Weighted clusters for the spin-1/2 Heisenberg model in a field on the triakis triangular lattice with centred triangles, J = (1, 1, 1, 1), h = 3

Spins 1/2 sit on the infinite triakis triangular lattice with centred triangles. Its 2D cell has nine sites (A, B1, B2, C1 to C6), and A(1,0) is A shifted by (1,0) cells. Each cell's 27 bonds form four symmetry classes:
class 1, J₁ = 1: A–A(1,0), A–A(0,1), A–A(1,−1) (making a connected net)
class 2, J₂ = 1: A–B1, A–B1(−1,0), A–B1(0,−1), A–B2, A–B2(0,−1), A–B2(1,−1) (making a connected net)
class 3, J₃ = 1: A–C1, A–C1(1,−1), A–C2, A–C2(0,−1), A–C3, A–C3(0,−1), A–C4(−1,0), A–C4(0,−1), A–C5, A–C5(−1,0), A–C6, A–C6(1,0) (spokes, making a connected net)
class 4, J₄ = 1: B1–C2, B1–C4, B1–C5, B2–C1, B2–C3, B2–C6(0,1) (spokes, making three-arm stars)
H = Σ J Sᵢ·Sⱼ − h Σ Sᶻᵢ counts each bond once, with h = 3 and ħ = 1. Bound the ground-state energy per site, e.

Bounds are rounded outwards (lower ones down, upper ones up), and the levels in the term-by-term sum down. Gaps and percentages come from the printed numbers.

Let c₁, c₂, c₃, c₄ be the means of ⟨S·S⟩ over each class and m(A), m(B), m(C) those of ⟨Sᶻ⟩ over each letter's sites. Then e = (1/3)c₁ + (2/3)c₂ + (4/3)c₃ + (2/3)c₄ − (1/3)m(A) − (2/3)m(B) − 2m(C). Let each bond take the field 0.125 |J| from an A site, 0.5 |J| from a B site and |J| from a C site. One bond splits by its total Sᶻ, with levels −0.75, 0.25, 0.125, 0.375 in class 1; −0.25 ± √(0.5² + 0.1875²), −0.0625, 0.5625 in class 2; −0.25 ± √(0.5² + 0.4375²), −0.3125, 0.8125 in class 3; −0.25 ± √0.3125, −0.5, 1 in class 4. Term by term, e ≥ −(1/3) × 0.75 − (2/3) × 0.7841 − (4/3) × 0.9144 − (2/3) × 0.8091 > −2.5314.

Any state bounds e from above. These repeat a unit along the given cell vectors, perhaps with commuting or disjoint gates on top, so that interval arithmetic can evaluate them on the infinite lattice.
optimized unit | repeated by | e ≤
nine unentangled spins | (1,0) (0,1) | −1.4166
nine spins with 27 commuting gates exp(−iθSᶻSᶻ), one a bond, in local axes | (1,0) (0,1) | −1.4824
one 16-site and two 1-site clusters | (1,0) (1,−2) | −1.4545
one 16-site and two 1-site clusters joined by three 4-site gates | (1,0) (1,−2) | −1.4652

For Anderson's cluster bound, spread one cell's total couplings, 3 for c₁, 6 for c₂, 12 for c₃, 6 for c₄, −3 for m(A), −6 for m(B) and −18 for m(C), over the matching terms in a cluster, to make an operator W. Averaged over its symmetry copies, ⟨W⟩ = 9e in the ground state, so e ≥ λ/9 for its lowest eigenvalue λ. The weights can be tuned, and other terms added with weights that cancel over equivalent places, since neither changes that average. These are six of 50 clusters tried with tuned weights, each the best trade-off of bound and simplicity in its size range, except V, picked as a weaker contrast:
I, C1 with its three neighbours and two further sites: C1, B2, A(0,1), A, A(−1,1), C4(−1,0)
II, a class-1 bond with six of its 40 neighbours: A, A(1,0), C5, C6(1,0), B1, B2(1,−1), A(0,1), A(1,−1)
III, a triangle with seven of its 39 neighbours: A, B1, A(0,1), A(1,0), C4, C5, C1(1,0), C6(1,0), B2(1,0), B2(1,−1)
IV, A with eleven of its 24 neighbours: A, A(−1,0), C6, C5(−1,0), B1(−1,0), B2(0,−1), A(0,−1), A(−1,1), C3(0,−1), C4(−1,0), C1, C2(0,−1)
V, a class-1 triangle with nine of its 52 neighbours: A, A(1,0), A(0,1), C3, C1(1,0), C6(1,0), B2, B2(1,0), B2(1,−1), A(1,1), A(1,−1), A(−1,1)
VI, A with 13 of its 24 neighbours: A, A(−1,0), C6, C5(−1,0), B1(−1,0), B2(0,−1), A(0,−1), A(−1,1), C3(0,−1), C4(−1,0), C1, C2(0,−1), B2, B1(0,−1)

The table has certified lower bounds on e, with the number of free weights in brackets. The gap is from a row's best bound to the best trial state's energy, relative to that energy's magnitude, 1.4824.
cluster | sites | bonds by class | equal weights | tuned weights | added pair terms | added three-site terms | gap | seconds
I | 6 | 3+3+4+1 | −1.6429 | −1.5367 (5) | −1.5355 (11) | −1.5354 (20) | 3.6% | 0.4
II | 8 | 5+6+4+2 | −1.7092 | −1.5285 (3) | −1.5266 (7) | −1.5265 (12) | 3.0% | 1
III | 10 | 3+7+8+4 | −1.5365 | −1.5201 (11) | −1.5199 (29) | −1.5197 (97) | 2.5% | 3
IV | 12 | 5+6+12+4 | −1.5323 | −1.5158 (14) | −1.5153 (44) | −1.5150 (185) | 2.2% | 13
V | 12 | 9+9+6+3 | −1.6849 | −1.5367 (3) | −1.5366 (7) | −1.5365 (15) | 3.6% | 3
VI | 14 | 5+10+12+6 | −1.5311 | −1.5084 (18) | −1.5079 (64) | not run | 1.7% | 21
On VI, tuned weights close 47% of the gap from −1.5311 and added pair terms 1.0%. The 10 sites of III beat the 12 of V by 0.0168.

Number the sites of III from 1 to 10. Each row's terms share its weight evenly.
for | terms | equal weight | mean in a ground state of that W | tuned weight
c₁ | 1–3 | 1 | 0.177 | 0.04
c₁ | 1–4, 3–4 | 2 | 0.223 | 2.96
c₂ | 1–2, 2–3 | 12/7 | −0.347 | 2.05
c₂ | 1–10, 3–9 | 12/7 | −0.369 | 0.54
c₂ | 2–4 | 6/7 | −0.265 | 1.83
c₂ | 4–9, 4–10 | 12/7 | −0.292 | 1.58
c₃ | 1–6, 3–5 | 3 | −0.342 | 3.19
c₃ | 1–8, 3–7 | 3 | −0.340 | 1.51
c₃ | 4–5, 4–6 | 3 | −0.319 | 4.47
c₃ | 4–7, 4–8 | 3 | −0.317 | 2.83
c₄ | 2–5, 2–6 | 3 | 0.234 | 3.41
c₄ | 7–9, 8–10 | 3 | 0.249 | 2.59
m(A) | 1, 3 | −2 | −0.417 | −2.26
m(A) | 4 | −1 | −0.442 | −0.74
m(B) | 2 | −2 | 0.454 | −4.95
m(B) | 9, 10 | −4 | 0.468 | −1.05
m(C) | 5, 6 | −9 | 0.471 | −12.77
m(C) | 7, 8 | −9 | 0.473 | −5.23
Equal weights let c₂ be −0.369 on 1–10 but −0.265 on the equivalent 2–4. Tuning gives these two terms the weights 0.27 and 1.8, and both means become −0.298 in a mixture of the tuned W's lowest states. For total Sᶻ = 0, 1, 2, 3, 4, W's lowest levels are −13.0928, −13.5158, −13.6807, −13.6802, −13.4513, and no other sector goes below the least of them. With these rounded weights, interval Cholesky factorization proves W ≥ −13.6808, so e ≥ −1.5201.

The best lower bound is the table's entry for VI with added pair terms, whose certificate isn't printed. So −1.5079 ≤ e ≤ −1.4824, which is 0.0658 to 0.0913 below the unentangled state's −1.4166.
uncertified mean | optimum of cluster VI | best trial state | difference × coefficient in e
c₁ | 0.1923 | 0.1992 | 0.0023
c₂ | −0.2838 | −0.2707 | 0.0087
c₃ | −0.3006 | −0.2764 | 0.0323
c₄ | 0.2456 | 0.2482 | 0.0017
m(A) | −0.4216 | −0.4325 | 0.0036
m(B) | 0.4819 | 0.4891 | −0.0048
m(C) | 0.4825 | 0.4917 | −0.0184
The last column adds up to 0.0254, which differs from cluster VI's gap of 0.0255 owing to rounding.

Retuning cluster IV, without added terms, at other values of h gives these bounds, beside some of its uncertified means:
h | e ≥ | m(A) | m(B) | m(C)
0 | −0.5831 | 0.00 | 0.00 | 0.00
1 | −0.7711 | −0.36 | 0.38 | 0.47
2 | −1.1394 | −0.41 | 0.45 | 0.48
4 | −1.8951 | −0.44 | 0.48 | 0.48
5 | −2.2766 | −0.44 | 0.48 | 0.49
7 | −3.0835 | −0.18 | 0.49 | 0.49
Used as a trial state at another h, the original ground state has energy e + (−(1/9)m(A) − (2/9)m(B) − (2/3)m(C))(h − 3), which can't be below that row's bound. Since e ≤ −1.4824, h = 5 gives (1/9)m(A) + (2/9)m(B) + (2/3)m(C) ≤ (−2.2766 + 1.4824)/(−2) ≤ 0.398 and h = 1 gives (1/9)m(A) + (2/9)m(B) + (2/3)m(C) ≥ (−0.7711 + 1.4824)/2 ≥ 0.355.